Cutting a C₂₀H₁₄ hydrocarbon with two hexagons and two heptagons into fragments: lower bounds in the Hubbard model

The molecule is C₂₀H₁₄, with the SMILES C1=CC=C2C(=C3C=CC=CC3=CC3=CC=CC=C23)C=C1. Its 20 carbons, numbered in that order, have one π orbital each, and the 23 bonds are 1–2–…–18, 19–20, 1–20, 4–18, 5–19, 6–11 and 13–18. The Hamiltonian is H = −t Σ hᵢⱼ + U Σ nᵢ↑nᵢ↓, where hᵢⱼ = Σσ (c†ᵢσ cⱼσ + h.c.) hops along a bond. Here t = 1 and U = 4, so energies are in units of t.

We bound E₀, the lowest energy of this finite lattice model with 20 π electrons, using interacting pieces of at most seven atoms.

Bounds are rounded outwards (lower ones down, upper ones up), unless marked “about”. Gaps and percentages come from the printed numbers.

From above, the best determinant found, which breaks spin symmetry with |n↑ − n↓| up to 0.78, gives −10.300 and a matrix-product state of bond dimension 300 gives E₀ ≤ −12.597, with a hopping energy of −21.4. For a lower bound, put xᵢ = nᵢ − 1 and qᵢ = xᵢ²/2. Since Σxᵢ = 0, the on-site terms equal 4Σqᵢ, and any multiple μΣxᵢ can be subtracted. If H is cut into pieces, E₀ is at least the sum of their lowest eigenvalues, each taken over all electron numbers N and spins S (Anderson's bound).

Start with the bonds. Each term is shared equally among those of the 23 pieces that contain it. Here μ = 0. Like pieces share a row.

piece | how many | N, S | energy ≥
−h₁₂ + 2(q₁ + q₂) | 10 | 2, 0 | −1.2361
−h₃₄ + 2q₃ + (4/3)q₄ | 8 | 2, 0 | −1.3334
−h₄₅ + (4/3)(q₄ + q₅) | 5 | 2, 0 | −1.4416

So E₀ ≥ −10×1.2361 − 8×1.3334 − 5×1.4416 = −30.2362. The pieces' ground states disagree: ⟨q₄⟩ is 0.154 in {3, 4} but 0.171 in {4, 18} (the symmetry-averaged trial state has 0.116). Moving a little of a term to the piece where it contributes the higher energy raises the sum.

The next table tunes the shares, then adds a free-electron piece that spans the whole graph (its minimum is −Σ|one-electron levels|), and then lets overlapping pieces trade terms Sᵢ·Sⱼ, xᵢxⱼ and longer hops that cancel in the sum. Each entry has its own tuned μ.

pieces | how many | atoms in each | equal | tuned | free piece | trades | gap/hopping energy | seconds
bonds | 23 | 2 | −30.24 | −30.16 | −22.67 | −22.67 | 47% | 2.1
stars (an atom and its neighbours) | 20 | 3–4 | −18.16 | −15.91 | −15.91 | −15.83 | 15% | 3.6
connected triples | 32 | 3 | −19.79 | −18.06 | −17.60 | −17.56 | 23% | 7.6
hexagons and heptagons | 4 | 6–7 | −15.69 | −15.60 | −15.43 | −15.36 | 13% | 91
connected sets of four | 52 | 4 | −19.70 | −15.43 | −15.43 | −14.78 | 10% | 36
bonds with all their neighbours | 23 | 4–6 | −17.78 | −15.10 | −15.10 | −14.32 | 8.1% | 48

For the bonds with all their neighbours, the three steps remove 52%, 0% and 15% of the equal shares' gap. The connected sets of four end above the hexagons and heptagons, although the latter have up to seven atoms. Without the free piece, the tuned bonds do worse than simply dropping U, which gives about −27.20.

Here is a whole certificate on the hexagons and heptagons, with the shares from the column “free piece” rounded. Here μ = 0. Copies are images under the twofold symmetry of H. A piece's slack is its mean in the symmetry-averaged trial state less its bound.

piece | copies | N, S | energy ≥ | slack
−(h₁₂ + h₁,₂₀ + h₂₃ + h₁₉,₂₀) − 0.9(h₃₄ + h₅,₁₉) − 0.5h₄₅ + 4(q₁ + q₂ + q₃ + q₁₉ + q₂₀) + 2.2(q₄ + q₅) | 1 | 7, 1/2 | −3.678 | 0.301
−0.4h₄₅ − 0.6(h₄,₁₈ + h₅₆) − 0.5(h₆,₁₁ + h₁₃,₁₈) − 0.9(h₁₁,₁₂ + h₁₂,₁₃) + 1.8(q₄ + q₅) + 2.5(q₆ + q₁₈) + 1.9(q₁₁ + q₁₃) + 4q₁₂ | 1 | 7, 1/2 | −2.721 | 1.058
−0.7h₆₇ − 0.3h₆,₁₁ − (h₇₈ + h₈₉ + h₉,₁₀) − 0.9h₁₀,₁₁ + 1.5q₆ + 4(q₇ + q₈ + q₉ + q₁₀) + 2.1q₁₁ | 2 | 6, 0 | −3.057 | 0.362
−0.1(h₃₄ + h₄₅ + h₅,₁₉ + h₁₀,₁₁ + h₁₁,₁₂ + h₁₂,₁₃ + h₁₃,₁₄) − 0.4(h₄,₁₈ + h₅₆) − 0.3(h₆₇ + h₁₇,₁₈) − 0.2(h₆,₁₁ + h₁₃,₁₈) | 1 | free | −2.962 | 0.795

So E₀ ≥ −3.678 − 2.721 − 2×3.057 − 2.962 = −15.475. The slacks of all copies add up to 2.878, which is this certificate's gap, and 37% of that lies in the piece on {4, 5, 6, 11, 12, 13, 18}. The best entry in the table of all the cuts gives −14.32 ≤ E₀ ≤ −12.597.